Temple and Schur bounds for V₅ as a 5-site fragment of the triangular lattice

All 5 sites are V⁴⁺ (s = 1/2). H = Σ J Sᵢ·Sⱼ over 6 bonds (model values, cm⁻¹):
J = 150 on 2–3
J = 120 on 1–2, 1–3, 2–4, 3–4
J = 90 on 3–5
Bound E(S), the lowest energy of total spin S, and find the ground state's spin.

Bounds are rounded outwards (lower ones down, upper ones up), and the terms of Schur's sum are rounded up. Errors and differences come from the printed numbers.

With S(…) summing spins, H is H₀ = 120 S(1,4)·S₂ + 120 S(1,2,4,5)·S₃ plus V = 30 S₂·S₃ − 30 S₃·S₅. If S(1,4), S(1,2,4) and S(1,2,4,5) have spins a, b and c, H₀ has Kambe's levels ε = −60 a(a+1) + 60 b(b+1) − 60 c(c+1) + 60 S(S+1) − 90. Piece by piece,
  30 S₂·S₃ ≥ −30×(1/2)×(1/2 + 1) = −22.5
  −30 S₃·S₅ ≥ −30×(1/2)×(1/2) = −7.5
So V ≥ −22.5 − 7.5 = −30.

By Weyl, a sector's nth level is at least its nth ε − 30; ρ is this bound for n = 2. Its first Kambe state has ⟨H⟩ = η ≥ E, where each bond of V adds J × projection factors × the dot product of the groups it joins. V's squared elements w to other states follow from 6j symbols, and only nonzero ones are listed. Temple gives E ≥ η − Σw/(ρ − η) if η < ρ. The Schur complement gives E ≥ L if L < ρ and Σ w/(ε − 30 − L) ≤ η − L.

S = 1/2, 5 multiplets: (a, b, c) = (1, 1/2, 1) at ε = −240, (1, 1/2, 0) at −120, (0, 1/2, 1) at −120, (1, 3/2, 1) at −60, …
  η = −240 + 30×(−1/6)×(−1) − 30×(1/2)×(−1) = −220, and ρ = −150.
  To (1, 1/2, 0) at −120: w = (30 − 3×30)²×1/48 = 75
  To (1, 3/2, 1) at −60: w = 30²×1/18 = 50
  Temple: E ≥ −220 − 125/70 ≥ −221.79.
  Schur: L = −221.44 works, as 75/71.44 + 50/131.44 ≤ 1.05 + 0.381 = 1.431 ≤ 1.44.

S = 3/2, 4 multiplets: (a, b, c) = (1, 3/2, 2) at ε = −120, (1, 1/2, 1) at −60, (0, 1/2, 1) at 60, (1, 3/2, 1) at 120.
  η = −120 + 30×(1/4)×(−3/2) − 30×(1/4)×(−3/2) = −120, and ρ = −90.
  To (1, 1/2, 1) at −60: w = 30²×5/24 = 187.5
  To (1, 3/2, 1) at 120: w = (30 + 3×30)²×5/192 = 375
  Temple: E ≥ −120 − 562.5/30 ≥ −138.75.
  Schur: L = −126.83 works, as 187.5/36.83 + 375/216.83 ≤ 5.091 + 1.73 = 6.821 ≤ 6.83.

Diagonalization certifies −221.00240 ≤ E(1/2) ≤ −221.00239. Errors from that upper end, relative to η − E ≈ −220 + 221.00239 = 1.00239, with Schur and Ritz keeping the lowest Kambe states exactly:
  Weyl: ≥ −270 (4888%)
  Temple: ≥ −221.79 (79%)
  1 state: ≥ −221.44 (44%), ≤ −220 (100%)
  3 states: ≥ −221.023 (2.1%), ≤ −220.74 (26%)
  4 states: ≥ −221.00240 (<0.01%), ≤ −221.00239 (<0.01%)

For other spins Weyl gives E(5/2) ≥ 150 from (1, 3/2, 2). So S = 1/2 is lowest, by between −126.83 + 221.00239 = 94.17239 and −120 + 221.0024 = 101.0024 cm⁻¹.